The best shape of cluster for the infinite-U Hubbard model on the anisotropic triangular lattice at n = 2/3

Spin-½ electrons move on an infinite two-dimensional lattice, and the operators c are projected so that no site is doubly occupied. The bond vectors, in the lattice basis, are of two types:
  α (sides): (1,0), (0,1), with t = 1
  β (one diagonal): (1,1), with t = 0.3
Each site has six bonds.

  H = −Σ_bonds t T_ij,

with T_ij = Σ_σ (c†_iσ c_jσ + h.c.) and n_i = n_i↑ + n_i↓. There are n = 2/3 electrons per site, and e is the ground-state energy per site.

Which of these clusters of five sites gives the highest lower bound on e? Sites are named by position, so 10 is the site at (1,0).
  (a) 00 01 12 23 34
  (b) 00 01 11 22 33
  (c) 00 01 02 11 21
  (d) 00 01 02 10 12
  (e) 00 01 11 12 21
  (f) 01 10 11 12 21
  (g) 00 01 02 10 11
  (h) 00 01 11 12 22
  (i) 00 01 02 11 12

Bounds are rounded outwards (lower ones down, upper ones up). Gaps come from the printed numbers.

Averaging a ground state over the lattice's symmetries keeps its energy and gives equivalent terms equal means. So if a cluster operator h has the same total coefficient, for each type of term, as one cell of H − μ Σ n_i, then e − (2/3)μ = ⟨h⟩, which is at least the lowest level λ of h over all sectors of particle number and Sᶻ. Each bound has its own best μ, and a cluster's means refer to a mixture of the lowest states of h with the right density. A cell has two α bonds and one β bond, so with the sites numbered as listed, equal weights are:
cluster | bonds | shape | weight of a bond (α, β) | of a site
(a) | α 12, β 23 34 45 | path | 2, 1/3 | 1/5
(b) | α 12 23, β 13 34 45 | triangle, two dangling sites | 1, 1/3 | 1/5
(c) | α 12 23 24 45, β 14 | triangle, two dangling sites | 1/2, 1 | 1/5
(d) | α 12 14 23 35, β 25 | triangle, two dangling sites | 1/2, 1 | 1/5
(e) | α 12 23 34 35, β 13 24 | two triangles, one dangling site | 1/2, 1/2 | 1/5
(f) | α 13 23 34 35, β 14 25 | two triangles | 1/2, 1/2 | 1/5
(g) | α 12 14 23 25 45, β 15 | two triangles, one dangling site | 2/5, 1 | 1/5
(h) | α 12 23 34 45, β 13 24 35 | three triangles | 1/2, 1/3 | 1/5
(i) | α 12 23 24 35 45, β 14 25 | three triangles | 2/5, 1/2 | 1/5

Upper bounds come from trial states. Uncorrelated sites, filled at random, have energy 0. A Fermi sea with one fixed spin direction on each site (a net spin of 0.33 per site) gives e ≤ −0.7140. Separate strips holding 5/6 of the bonds, in matrix-product states of bond dimension 120, give e ≤ −0.7561. A gap is the distance from a lower bound to −0.7561, relative to the energy 0.7561 gained over the uncorrelated sites.

Each bound is at its best μ. N lists the particle numbers in one optimal mixture, with uncertified probabilities.
cluster | equal weights | optimized weights | gap | N | seconds
(a) | −2.0968 | −1.4920 | 97% | 3 (0.67), 4 (0.33) | 0.2
(b) | −1.5484 | −1.3960 | 85% | 2 (0.05), 3 (0.56), 4 (0.39) | 0.2
(c) | −1.3150 | −1.2559 | 66% | 3 (0.67), 4 (0.33) | 0.1
(d) | −1.3444 | −1.2959 | 71% | 3 (0.67), 4 (0.33) | 0.1
(e) | −1.2742 | −1.1795 | 56% | 3 (0.67), 4 (0.33) | 0.1
(f) | −1.2210 | −1.1751 | 55% | 3 (0.67), 4 (0.33) | <0.1
(g) | −1.2523 | −1.1929 | 58% | 3 (0.67), 4 (0.33) | 0.1
(h) | −1.2794 | −1.2386 | 64% | 3 (0.67), 4 (0.33) | <0.1
(i) | −1.1716 | −1.1230 | 49% | 3 (0.67), 4 (0.33) | 0.2

Cluster (i) is best either way. Reweighting helps (a) most, by 0.6048.

The weights of (a), at μ = 4.05, round to
  h = −2 T_12 − 0.17 T_23 − 0.12 T_34 − 0.01 T_45 − 1.88 n_1 − 2.02 n_2 − 0.1 n_3 − 0.05 n_4.
With 0, 1, 2, … electrons the lowest levels are about 0.00, −3.96, −4.183, −4.194, −4.189, −4.05. The proved minimum gives e ≥ −4.1942 + 4.05 × 2/3 = −1.4942. A separate certificate, not shown, has less rounded coefficients, and its own minimum over all particle numbers gives −1.4920.

The weights of (f), at μ = 1.64, round to
  h = −2(T_13 + T_23 + T_34 + T_35)/4 − 0.3(T_14 + T_25)/2 − 0.79(n_1 + n_2 + n_4 + n_5)/4 − 0.85 n_3.
The levels are about 0.00, −1.63, −2.16, −2.268, −2.269, −1.64. The proved minimum gives e ≥ −2.2688 + 1.64 × 2/3 ≥ −1.1755. A separate certificate with less rounded coefficients gives −1.1751.

For (i), at μ = 2.26, h is the sum over rows of the coefficient times the average of the operators.
operators | equal share | mean at equal shares (uncertified) | optimized coefficient, rounded
T_ij on α bonds, total −2:
  T_12 | 1/5 | 0.48 | −0.31
  T_23 | 1/5 | 0.54 | −0.48
  T_24 | 1/5 | 0.58 | −0.46
  T_35 | 1/5 | 0.54 | −0.34
  T_45 | 1/5 | 0.54 | −0.41
T_ij on β bonds, total −0.3:
  T_14 | 1/2 | 0.22 | −0.11
  T_25 | 1/2 | 0.43 | −0.19
n_i, total −2.26:
  n_1 | 1/5 | 0.84 | −0.12
  n_2 | 1/5 | 0.55 | −0.73
  n_3 | 1/5 | 0.67 | −0.39
  n_4 | 1/5 | 0.64 | −0.53
  n_5 | 1/5 | 0.63 | −0.49
The levels are about 0.00, −1.56, −2.47, −2.630, −2.629, −2.26. The proved minimum gives e ≥ −2.6300 + 2.26 × 2/3 ≥ −1.1234. A separate certificate with less rounded coefficients gives −1.1230. Equal weights let ⟨n_1⟩ exceed ⟨n_2⟩ by 0.29, and the optimum brings both to about 0.67.

The gap 0.3669 of (i) splits among the terms of H by the difference of their uncertified means:
term | coefficient per site | mean in the bound | in the best trial state | part of the gap
T_ij on α bonds | −2 | 0.501 | 0.355 | 0.292
T_ij on β bonds | −0.3 | 0.403 | 0.153 | 0.075

Two shapes can share H, each adding its own λ. Pairing (i) with (a), (b), (c), (d), (e), (f), (g) or (h) gains nothing at this precision.

Result: −1.1230 ≤ e ≤ −0.7561, a gap of 49%. The lower bound comes from the separate certificate for cluster (i). The best mean-field energy found, −0.7140, is too high by 0.0421 to 0.4090.